Is there a bond in the 2pπ state of NH⁷⁺?

An electron in ℝ³ has H = −½Δ − 7/r_A − 1/r_B in atomic units, with A and B fixed R apart. In ξ = (r_A+r_B)/R and η = (r_B−r_A)/R, the level that becomes 2p in the united atom, 2pπ, has axial angular momentum m = 1, no node in ξ and no node in η. With its energy E(R), does W = E + 7/R have a well, or dip under its limit at infinite R?

Bounds are rounded outwards (lower ones down, upper ones up), with R²E rounded down, distances after "good to" up and chords' coefficients to the nearest. The percentage and the limit on t come from the printed numbers, and are rounded down.

At large R, 2pπ becomes A's n = 2 parabolic state with n₁ = 0, n₂ = 0, at −49/8. There W ≈ −49/8 + 6/R + 6/(49R³) (uncertified), which repels at long range through the charges 1 and 6 of the fragments.

With E = −2p²/R², 2r_Ar_B(H−E) is the sum of X = −∂(ξ²−1)∂ + 1/(ξ²−1) + p²(ξ²−1) − 8Rξ on ξ > 1 and Y = −∂(1−η²)∂ + 1/(1−η²) + p²(1−η²) − 6Rη on |η| < 1. X's lowest eigenvalue α and Y's lowest β grow with p and cancel at the level, so 2pπ lies above a trial energy exactly when α + β > 0 there. On Laguerre and Legendre series, X and Y are diagonal plus a sum of squares. Dropping the squares beyond a cut gives exact floors under α and β, and zeroing the coefficients beyond it gives ceilings. At R = 10.06, cuts at N Laguerre and L Legendre terms give:
N | L | W ≥ | W ≤ | above −49/8?
2 | 6 | −14.337 | −4.196 | undecided
2 | 8 | −9.672 | −5.037 | undecided
2 | 10 | −6.454 | −5.410 | undecided
2 | 12 | −5.631 | −5.511 | yes
2 | 14 | −5.538 | −5.526 | yes
2 | 16 | −5.529 | −5.528 | yes

By the virial theorem the product RE falls as R grows, with slope −⟨−½Δ⟩. So a floor under E at R keeps W ≥ −49/8 inwards as far as (RE + 7)/(−49/8). From R = 12:
E(12) ≥ −6.21, so RW ≥ 12×(−6.21) + 7 = −67.52, good to 11.03.
E(11.03) ≥ −6.22, so RW ≥ 11.03×(−6.22) + 7 = −61.6066, good to 10.06.
E(10.06) ≥ −6.23, so RW ≥ 10.06×(−6.23) + 7 = −55.6738, good to 9.09.
E(9.09) ≥ −6.24, so RW ≥ 9.09×(−6.24) + 7 = −49.7216, good to 8.12.
E(8.12) ≥ −6.25, so RW ≥ 8.12×(−6.25) + 7 = −43.75, good to 7.15.
E(7.15) ≥ −6.27, so RW ≥ 7.15×(−6.27) + 7 = −37.8305, good to 6.18.
E(6.18) ≥ −6.29, so RW ≥ 6.18×(−6.29) + 7 = −31.8722, good to 5.21.
E(5.21) ≥ −6.32, so RW ≥ 5.21×(−6.32) + 7 = −25.9272, good to 4.24.
E(4.24) ≥ −6.36, so RW ≥ 4.24×(−6.36) + 7 = −19.9664, good to 3.26.
E(3.26) ≥ −6.43, so RW ≥ 3.26×(−6.43) + 7 = −13.9618, good to 2.28.
E(2.28) ≥ −6.56, so RW ≥ 2.28×(−6.56) + 7 = −7.9568, good to 1.3.
E(1.3) ≥ −6.85, so RW ≥ 1.3×(−6.85) + 7 = −1.905, good to 0.32.
E(0.32) ≥ −7.74, so RW ≥ 0.32×(−7.74) + 7 = 4.5232, which isn't negative.
These 13 steps (0.1 s) prove W ≥ −49/8 for all R ≤ 12. They exclude neither a well above −49/8 nor one beyond 12. The 6/R alone would allow steps of 6/(49/8) ≈ 0.98; the first is 0.97, and the shortest but the last 0.97.

As the lowest level of its symmetry, 2pπ also has a concave R²E, since in lengths scaled by R it is the minimum of expectation values that are linear in R. So its chords are floors, and 6 of them (with coefficients shown rounded) do the same work:
0 to 0.5: R²E from 0 to −1.88, so W ≥ 3.24/R ≥ 6.4800
0.5 to 1: R²E from −1.88 to −7.03, so W ≥ 3.27/R² − 3.3/R ≥ −0.0300
1 to 2: R²E from −7.03 to −26.45, so W ≥ 12.39/R² − 12.42/R ≥ −3.1126
2 to 5: R²E from −26.45 to −158.11, so W ≥ 61.3233/R² − 36.8867/R ≥ −5.5470
5 to 8: R²E from −158.11 to −399.99, so W ≥ 245.023/R² − 73.6267/R ≥ −5.5310
8 to 12: R²E from −399.99 to −894, so W ≥ 588.03/R² − 116.503/R ≥ −5.7705

At R = 10.06, E ≤ −6.2242 lies at least 0.0992 under −49/8, which is at least 14.2% of the repulsion 7/10.06. Multiplying both charges by t and dividing R by t multiplies E by t² and the repulsion by t³, so 2pπ would dip under its limit for t < 0.142.